Bounds on the magnetization curve of the mixed-spin (1/2, 1) Heisenberg antiferromagnet on a modulated kagome lattice, J = (1/2, 1, 1, 1/4)

Spins 1/2 (A sites) and 1 (B sites) sit on an infinite kagome lattice with a periodic pattern of couplings. Its 2D cell has three sites (A1, A2, B), and B(0,−1) is B shifted by (0,−1) cells. Each cell's six bonds form four symmetry classes:
class 1, J₁ = 1/2: A1–A2 (making dimers)
class 2, J₂ = 1: A1–B, A2–B (making three-site paths)
class 3, J₃ = 1: A1–B(0,−1), A2–B(−1,0) (making three-site paths)
class 4, J₄ = 1/4: A1–A2(1,−1) (making dimers)
H = Σ J Sᵢ·Sⱼ − h Σ Sᶻᵢ counts each bond once, with ħ = 1. Bound the ground-state energy per site e at every h ≥ 0, and the field h* at which all spins become polarized.

Decimal bounds and ranges are rounded outwards (lower ends down, upper ends up). Gaps and the trial energy's size come from the rounded bounds.

Let c₁, c₂, c₃, c₄ be the mean of ⟨S·S⟩ over each class, and m that of ⟨Sᶻ⟩, which by site letter is m = (2/3)m(A) + (1/3)m(B). Then e = (1/6)c₁ + (2/3)c₂ + (2/3)c₃ + (1/12)c₄ − hm. A piece with total spin T has Tᶻ ≤ T, so any rising line under its levels, plotted against T, is an operator inequality in Tᶻ. Averaged over the piece's symmetry copies, it holds for these means in any state. S₁, S₂, … are a piece's spins as listed, and a sum of spins shares its letter with its quantum number.

The bond A1–A2 has levels −3/4, 1/4 at T = 0, 1, so c₁ ≥ max[−3/4, 2m(A) − 3/4].
The bond A1–B has levels −1, 1/2 at T = 1/2, 3/2, so c₂ ≥ max[−1, (3/2)m(A) + (3/2)m(B) − 7/4].
The bond A1–B(0,−1) likewise gives c₃ ≥ max[−1, (3/2)m(A) + (3/2)m(B) − 7/4].
The bond A1–A2(1,−1) likewise gives c₄ ≥ max[−3/4, 2m(A) − 3/4].
(a) On the 5-site piece {B, A1(0,1), A2(1,0), A1, A2}, K = S₄+S₅, L = S₂+S₃+K and T = S₁+L give S₁·L + S₄·S₅ = (1/2)T(T+1) − (1/2)L(L+1) + (1/2)K(K+1) − 7/4. Its lowest level for each T is −11/4, −11/4, −3/4, 9/4 at T = 0, 1, 2, 3, and Tᶻ averages to 4m(A) + m(B). So
  c₁ + 2c₂ + 2c₃ ≥ max[−11/4, 8m(A) + 2m(B) − 19/4, 12m(A) + 3m(B) − 27/4].
(b) On the triangle {A1, A2(1,−1), B(0,−1)}, T = S₁+S₂+S₃ gives S₁·S₂ + S₁·S₃ + S₂·S₃ = (1/2)T(T+1) − 7/4. Its lowest level for each T is −7/4, −3/4, 5/4 at T = 0, 1, 2, and Tᶻ averages to 2m(A) + m(B). So
  2c₃ + c₄ ≥ max[−7/4, 2m(A) + m(B) − 7/4, 4m(A) + 2m(B) − 11/4].
(c) The triangle {A1, A2, B} has the levels of (b), and Tᶻ averages to 2m(A) + m(B). So
  c₁ + 2c₂ ≥ max[−7/4, 2m(A) + m(B) − 7/4, 4m(A) + 2m(B) − 11/4].

Minimizing e under these, with c₁ ≤ 1/4, c₂ ≤ 1/2, c₃ ≤ 1/2, c₄ ≤ 1/4, |m(A)| ≤ 1/2 and |m(B)| ≤ 1, gives a broken line:
h | optimal c₁, c₂, c₃, c₄ | optimal m(A), m(B) | e ≥
0 to 1/2 | 1/4, −1, −1/2, −3/4 | 0, 0 | −49/48
1/2 to 2 | 1/4, −3/4, −3/4, 1/4 | 1/4, 0 | −15/16 − (1/6)h
2 to 4 | 1/4, −1/2, −1/2, 1/4 | 1/4, 1/2 | −29/48 − (1/3)h
above 4 | 1/4, 1/2, 1/2, 1/4 | 1/2, 1 | 35/48 − (2/3)h
As e is concave in h, and its slope is at least −2/3, only the corners need proof, each by a positive combination of the inequalities:
  h = 0: e = (1/6)(−c₁) + (1/12)c₄ + (1/3)(c₁ + 2c₂ + 2c₃) ≥ −1/24 − 1/16 − 11/12 = −49/48
  h = 1/2: e = (1/6)(−c₁) + (1/4)(c₁ + 2c₂ + 2c₃) + (1/12)(2c₃ + c₄ − 2m(A) − m(B)) + (1/12)(c₁ + 2c₂ − 2m(A) − m(B)) ≥ −1/24 − 11/16 − 7/48 − 7/48 = −49/48
  h = 2: e = (1/6)(−c₁) + (1/4)(−c₄) + (1/3)(2c₃ + c₄ − 2m(A) − m(B)) + (1/3)(c₁ + 2c₂ − 2m(A) − m(B)) ≥ −1/24 − 1/16 − 7/12 − 7/12 = −61/48
  h = 4: e = (1/6)(−c₁) + (1/4)(−c₄) + (1/3)(2c₃ + c₄ − 4m(A) − 2m(B)) + (1/3)(c₁ + 2c₂ − 4m(A) − 2m(B)) ≥ −1/24 − 1/16 − 11/12 − 11/12 = −31/16

Trial states give upper bounds. In the cone state the spins have azimuth 0° at A1, 0° at A2, 180° at B in every cell, and one polar angle θ. So e ≤ −(29/48) sin²θ + (35/48) cos²θ − (2/3)h cos θ, which is least at cos θ = (1/4)h, up to 1.
State 1 has B down and the rest up: c₁ = 1/4, c₂ = −1/2, c₃ = −1/2, c₄ = 1/4 and m = 0, so e ≤ −29/48.
State 2 has all spins up: c₁ = 1/4, c₂ = 1/2, c₃ = 1/2, c₄ = 1/4 and m = 2/3, so e ≤ 35/48 − (2/3)h.

The pieces are added one at a time below. Gaps are relative to 0.604, the size of the trial energy at h = 0. The last column is what the inequalities allow once e is at most the trial energy, before that is rounded.
h | e ≥ from bonds | with (a) | with (b) | with (c) | e ≤ | gap | m over its saturated value
0 | −1.521 | −1.021 | −1.021 | −1.021 | −0.604 (state 1) | 69% | ≤ 0.50
1 | −1.688 | −1.262 | −1.188 | −1.105 | −0.687 (cone) | 69% | ≤ 0.63
2 | −1.938 | −1.521 | −1.423 | −1.271 | −0.937 (cone) | 55% | ≤ 0.75
3 | −2.271 | −1.781 | −1.676 | −1.605 | −1.354 (cone) | 42% | 0.20 to 0.88

Above h = 4 the lower bound equals the polarized state's energy, so h* ≤ 4. The cone is lower than that state up to h = 4. So h* = 4 exactly.